Two electrons on a ring with two barriers

Two electrons (ħ = m = 1) move in the continuum on a ring of circumference 6, with −3 ≤ x ≤ 3, in the potential v(x) = 0.5χ[−1.75, −1.25] + χ[1.25, 1.75], where χ is 1 on its interval and 0 elsewhere. They have the softened Coulomb repulsion w(r) = 1/√(r² + 0.0625) along the chord r = (6/π)|sin(πΔx/6)|. E is the lowest singlet without flux. What does a flux Φ of half a quantum do?

Bounds, including those on w and one-electron levels, are rounded outwards (lower ones down, upper ones up). Gaps come from the printed numbers.

The lowest one-electron levels are:
Φ | orbital | free wavenumber | energy to first order in v | certified at least
0 | 1 | 0 | 0 + 0.125 | 0.105
0 | 2, 3 | ±(1/3)π | 0.548 + 0.125 ± 0.119 | 0.553, 0.777
0 | 4, 5 | ±(2/3)π | 2.193 + 0.125 ± 0.103 | 2.214, 2.426
½ | 1, 2 | ±(1/6)π | 0.137 + 0.125 ± 0.041 | 0.212, 0.270
Dropping w gives E ≥ 2 × 0.105 = 0.210, and w ≥ w(6/π) ≥ 0.519 raises that to 0.729.

A preliminary trial state gives E ≤ 1.06. Bazley's inequality w ≥ P[P(w + c)⁻¹P]⁻¹P − c holds for any projection P and shift c > 0. If P keeps the orbital products with energy under the cutoff 1.06 + c, all others stay at or above 1.06, and a finite matrix gives the bound. For the orbitals (1,1) alone, ⟨w⟩ ≈ 1.150 would become 1/0.9655 − 0.2 ≈ 0.836 at c = 0.2. The cutoff 1.26 keeps (1,1), (1,2), (1,3) and (2,2), where 1/(w + 0.2) ≈ [[0.966, 0, −0.045, −0.278], [0, 0.688, 0, 0], [−0.045, 0, 0.751, 0.036], [−0.278, 0, 0.036, 0.940]]. From unrounded entries and orbital energies, H becomes [[1.146, 0, 0.052, 0.333], [0, 1.914, 0, 0], [0.052, 0, 2.020, −0.035], [0.333, 0, −0.035, 2.071]], which gives 1.034. The final trial state's main configurations in the first eight orbitals have these uncertified weights.
orbitals | energy | in that matrix's lowest state | in the final trial state
(1,1) | 2 × 0.105 = 0.210 | 0.9017 | 0.8456
(2,2) | 2 × 0.553 = 1.106 | 0.0945 | 0.1132
(3,3) | 2 × 0.777 = 1.554 | left out | 0.0357
(1,3) | 0.105 + 0.777 = 0.882 | 0.0037 | 0.0046
(4,4) | 2 × 2.214 = 4.428 | left out | 0.0003
(5,5) | 2 × 2.426 = 4.852 | left out | 0.0003
all others | – | 0.0001 | 0.0003

Rayleigh–Ritz gives upper bounds, and gaps are relative to w's effect, 0.848.
c | cutoff | states | lower | upper | gap | time
0.2 | 1.26 | 4 | 1.034 | 1.131 | 11% | 40 ms
3 | 4.06 | 12 | 1.0556 | 1.0616 | 0.71% | 40 ms
10 | 11.06 | 35 | 1.05739 | 1.05788 | 0.058% | 50 ms
30 | 31.06 | 94 | 1.057614 | 1.057676 | 0.0073% | 60 ms
At the fixed cutoff 11.06, c = 0.5 gives 1.05561, c = 5 gives 1.05706, c = 10 gives 1.05739 and c = 11 gives only the omitted states' 11.06 − 11 = 0.06. Altogether 1.057614 ≤ E ≤ 1.057676.

The same method encloses the other states.
state | bound without w | main orbitals and weight | lower | upper | minus E
lowest triplet at Φ = 0 | 0.658 | (1,2), over 99% | 1.279879 | 1.279901 | [0.222203, 0.222287]
lowest singlet at Φ = ½ | 0.424 | (1,1), 51% | 1.238094 | 1.238137 | [0.180418, 0.180523]
lowest triplet at Φ = ½ | 0.482 | (1,2), 99% | 1.112776 | 1.112809 | [0.055100, 0.055195]
The flux raises the ground state by between 0.055100 and 0.055195. The ground state is a singlet at Φ = 0 and a triplet at Φ = ½.

Other repulsions give:
w | ground state at Φ = 0 | at Φ = ½ | shift
0.1/√(r² + 0.0625) | singlet [0.32204, 0.32207] | singlet [0.54378, 0.54380] | [0.22171, 0.22176]
0.25/√(r² + 0.0625) | singlet [0.47100, 0.47105] | triplet [0.64313, 0.64315] | [0.17208, 0.17215]
0.5/√(r² + 0.0625) | singlet [0.68794, 0.68800] | triplet [0.80135, 0.80138] | [0.11335, 0.11344]
1.5/√(r² + 0.0625) | singlet [1.38876, 1.38882] | triplet [1.41879, 1.41884] | [0.02997, 0.03008]